Free energy of the spin-½ XXZ model on the square lattice with two types of bond at T = 16

The infinite square lattice has sites A and B in each cell (x,y). With a bare letter meaning cell 0, the bonds of type 1 are the translates of A–A(0,1), A–B and A–B(−1,0); those of type 2 are the translates of B–B(0,1). Each site has Pauli matrices X, Y, Z, and H is the sum of −XᵢXⱼ − YᵢYⱼ − 4 ZᵢZⱼ over bonds of type 1 and −2 XᵢXⱼ − 2 YᵢYⱼ − 8 ZᵢZⱼ over bonds of type 2. Bound f = −T ln tr e^(−H/T) per site.

Bounds are rounded outwards (lower ones down, upper ones up). Gaps and their scale Δ come from the printed numbers, and Δ is rounded up.

Cover the lattice with copies of a tile of N sites. The product of their Gibbs states gives Nf ≤ −T ln tr e^(−H_tile/T) + ⟨cut bonds⟩ (Gibbs–Bogoliubov). For a lower bound, put bonds related by H's symmetries in one class, and divide each coupling in the tile by the share of its class that the tiles keep. H is then the mean of that tiling's symmetric images, and as f is concave in H, Nf is at least the scaled tile's free energy.

The tile 1 = A, 2 = B has these levels, with Sᶻ = ΣZᵢ/2.
Sᶻ = 0: on ↑↓, ↓↑, [4, −2; −2, 4] gives 2, 6
Sᶻ = ±1: −4
The trace is 2e^(1/4) + e^(−1/8) + e^(−3/8) ≈ 4.1378, and the cut bonds average zero, so f ≤ −11.3613. It lacks a class of bond, and so gives no lower bound.

The tile 1 = A, 2 = B, 3 = A(0,1), 4 = B(0,1), repeated by (1,0) and (0,2), has these levels.
Sᶻ = 0: on ↑↑↓↓, ↑↓↑↓, ↑↓↓↑, ↓↑↑↓, ↓↑↓↑, ↓↓↑↑, [4, 0, −4, −2, 0, 0; 0, −4, −2, −2, 0, 0; −4, −2, 20, 0, −2, −2; −2, −2, 0, 20, −2, −4; 0, 0, −2, −2, −4, 0; 0, 0, −2, −4, 0, 4] gives −4.774, −4, 2.230, 12 − 2√17, 12 + 2√17, 22.544
Sᶻ = ±1: on ↑↑↑↓, ↑↑↓↑, ↑↓↑↑, ↓↑↑↑, [4, −2, −4, 0; −2, −4, 0, −2; −4, 0, 4, −2; 0, −2, −2, −4] gives −3 − √13, 3 − √29, −3 + √13, 3 + √29
Sᶻ = ±2: −20
With them unrounded, the trace is 2e^(5/4) + 2e^(0.41) + e^(0.30) + e^(1/4) + 2e^(0.15) + … ≈ 20.253, so f ≤ −12.0332. Scaling 1–2, 1–3, 2–4, 3–4 by 2 makes the trace 2e^(5/2) + 2e^(0.83) + e^(0.60) + e^(1/2) + 2e^(0.30) + … ≈ 39.168, so f ≥ −14.6715.

These are the bounds from the tiles found to keep the most squared coupling, with times that leave out that search.
N | bonds kept | f ≥ | f ≤ | time
2 | 1 of 4 | – | −11.3613 | <0.01 s
4 | 4 of 8 | −14.6715 | −12.0332 | <0.01 s
6 | 7 of 12 | −14.1822 | −12.2554 | 0.01 s
8 | 10 of 16 | −13.9956 | −12.3668 | 0.03 s
10 | 13 of 20 | −13.8972 | −12.4336 | 0.1 s
12 | 16 of 24 | −13.8367 | −12.4781 | 2 s

Now order the sites by y, then x, then letter. Give each a shield, a few earlier sites, and let h be its bonds to earlier sites. By strong subadditivity, f is at least the mean over sites of ⟨h⟩ − T[S(site and shield) − S(shield)]. Each term alone is at least −T ln λmax(R), where R is e^(−h/T) traced over the site.
A has the earlier neighbours B(−1,0), A(0,−1), and R has eigenvalues 2.000, 2.027, 2.267 (×2). Its shield then grows by B(0,−1), A(1,−1), B(1,−1), A(−1,0).
B has the earlier neighbours A, B(0,−1), and R has eigenvalues 2.066, 2.116, 2.612 (×2). Its shield then grows by A(1,−1), B(1,−1), B(−1,0), A(2,−1).
So −8 ln(2.267 × 2.612) gives f ≥ −14.23. The Markov entropy decomposition instead minimizes that mean over density matrices that agree wherever their images under H's symmetries overlap, with shields grown to k sites. Its gap to the best tiling's f ≤ −12.4781 is given relative to Δ = 1.99, the most that the best lower bound lets f lie below −T ln 2.
k | unknown averages | f ≥ | gap/Δ | time
2 | 8 | −14.0642 | 80% | 0.1 s
3 | 30 | −13.3570 | 44% | 0.2 s
4 | 113 | −13.1504 | 34% | 0.2 s
5 | 371 | −13.0868 | 31% | 1 s
6 | 1600 | −13.0733 | 30% | 30 s

These are some uncertified averages in the density matrices that attain those bounds, with a dash where none of them holds the sites.
average | k = 2 | k = 3 | k = 6
⟨XX⟩ on A, A(0,1) | 0.013 | 0.039 | 0.041
⟨ZZ⟩ on A, A(0,1) | 0.549 | 0.370 | 0.320
⟨XX⟩ on A, B | 0.014 | 0.012 | 0.032
⟨ZZ⟩ on A, B | 0.549 | 0.452 | 0.335
⟨XX⟩ on B, B(0,1) | 0.021 | 0.057 | 0.059
⟨ZZ⟩ on B, B(0,1) | 0.550 | 0.531 | 0.494
⟨ZZ⟩ on A, B(0,−1) | 0.993 | 0.452 | 0.241
⟨ZZ⟩ on B(−1,0), B(0,−1) | – | 0.994 | 0.211
⟨ZZ⟩ on A, A(1,−1) | – | 0.991 | 0.168

For comparison, the high-temperature series −T ln 2 − (63/2)T⁻¹ + 22T⁻² − (389/4)T⁻³ is no bound. It is set beside the bounds on f here.
T | k = 4 ≥ | tiles ≤ | series
64 | −44.850 | −44.720 | −44.849
32 | −23.159 | −22.889 | −23.147
16 | −13.151 | −12.478 | −12.997
8 | −10.166 | −8.224 | −9.329
4 | −10.002 | −7.261 | −10.792